Zero-energy scattering off a soft barrier

(a) In three dimensions H = −∇² + V (ħ²/2m = 1), with V = 100 − 100r² for r < 1 and V = 0 beyond. The regular zero-energy solution with ℓ = 0 has the radial part 1 − a/r outside. Enclose a.
(b) The regular zero-energy solution with ℓ = 1 has the radial part r(1 − a/r³) outside. The rest is as in (a).
(c) The regular zero-energy solution with ℓ = 2 has the radial part r²(1 − a/r⁵) outside. The rest is as in (a).

Bounds are rounded outwards (lower ones down, upper ones up). Gaps and percentages come from the rounded numbers as printed.

(a) Write that part as f. Then f + Kf = 1, where K takes each rⁿ in Vf to (n + 3 − rⁿ⁺²)/((n + 2)(n + 3)). K is positive for the product (f, g) = ∫Vfg r²dr, and a = (1, (1 + K)⁻¹1). The Born terms are mₖ = (1, Kᵏ1).

m₀ = (1, 1) = 100/3 − 20 = 40/3. As K ≥ 0, a ≤ 40/3 < 13.334.

K1 = 25 − 50r²/3 + 5r⁴, so m₁ = (1, K1) = 2500/3 − 2500/3 + 6500/21 − 500/9 = 16000/63. Schwinger's a ≥ 2(1, g) − (g, (1 + K)g) with constant g gives a ≥ m₀²/(m₀ + m₁) = (40/3)²/(16840/63) = 280/421 > 0.665.

m₂ = (K1, K1) = 62500/3 − 87500/3 + 175000/9 − 625000/81 + 57500/33 − 2500/13 = 57280000/11583. The same step on m₀ − a = (1, K(1 + K)⁻¹1) gives a ≤ m₀ − m₁²/(m₁ + m₂) = 40/3 − (16000/63)²/(421552000/81081) < 0.928.

So 0.665 ≤ a ≤ 0.928, a gap of 35% of a itself. Numerically (uncertified) a ≈ 0.7594. On the same scale the lower bound misses it by 12%, and the upper bounds 13.334 and 0.928 by 1656% and 22%. The partial sums of the Born series Σ(−1)ᵏmₖ are 13.3, −241 and 4705, and it diverges, since its terms have begun to grow.

(b) Write that part as rf. Then f + Kf = 1, where K takes each rⁿ in Vf to ((n + 5)/3 − rⁿ⁺²)/((n + 2)(n + 5)). K is positive for the product (f, g) = (1/3)∫Vfg r⁴dr, and a = (1, (1 + K)⁻¹1).

m₀ = (1, 1) = 20/3 − 100/21 = 40/21. As K ≥ 0, a ≤ 40/21 < 1.905.

K1 = 25/3 − 10r² + 25r⁴/7, so m₁ = (1, K1) = 500/9 − 5500/63 + 9500/189 − 2500/231 = 16000/2079. Schwinger's a ≥ 2(1, g) − (g, (1 + K)g) with constant g gives a ≥ m₀²/(m₀ + m₁) = (40/21)²/(19960/2079) = 1320/3493 > 0.377.

m₂ = (K1, K1) = 12500/27 − 212500/189 + 685000/567 − 485000/693 + 137500/637 − 12500/441 = 19520000/567567. The same step on m₀ − a = (1, K(1 + K)⁻¹1) gives a ≤ m₀ − m₁²/(m₁ + m₂) = 40/21 − (16000/2079)²/(23888000/567567) < 0.498.

So 0.377 ≤ a ≤ 0.498, a gap of 27% of a itself. Numerically (uncertified) a ≈ 0.4424. On the same scale the lower bound misses it by 15%, and the upper bounds 1.905 and 0.498 by 331% and 13%. The partial sums of the Born series Σ(−1)ᵏmₖ are 1.90, −5.79 and 28.6, and it diverges, since its terms have begun to grow.

(c) Write that part as r²f. Then f + Kf = 1, where K takes each rⁿ in Vf to ((n + 7)/5 − rⁿ⁺²)/((n + 2)(n + 7)). K is positive for the product (f, g) = (1/5)∫Vfg r⁶dr, and a = (1, (1 + K)⁻¹1).

m₀ = (1, 1) = 20/7 − 20/9 = 40/63. As K ≥ 0, a ≤ 40/63 < 0.635.

K1 = 5 − 50r²/7 + 25r⁴/9, so m₁ = (1, K1) = 100/7 − 1700/63 + 12500/693 − 500/117 = 3200/3003. Schwinger's a ≥ 2(1, g) − (g, (1 + K)g) with constant g gives a ≥ m₀²/(m₀ + m₁) = (40/63)²/(15320/9009) = 5720/24129 > 0.237.

m₂ = (K1, K1) = 500/7 − 1500/7 + 1325000/4851 − 1045000/5733 + 107500/1701 − 12500/1377 = 61504000/28945917. The same step on m₀ − a = (1, K(1 + K)⁻¹1) gives a ≤ m₀ − m₁²/(m₁ + m₂) = 40/63 − (3200/3003)²/(92348800/28945917) < 0.280.

So 0.237 ≤ a ≤ 0.280, a gap of 16% of a itself. Numerically (uncertified) a ≈ 0.2648. On the same scale the lower bound misses it by 10%, and the upper bounds 0.635 and 0.280 by 140% and 5.7%. The partial sums of the Born series Σ(−1)ᵏmₖ are 0.635, −0.431 and 1.69, and it diverges, since its terms have begun to grow.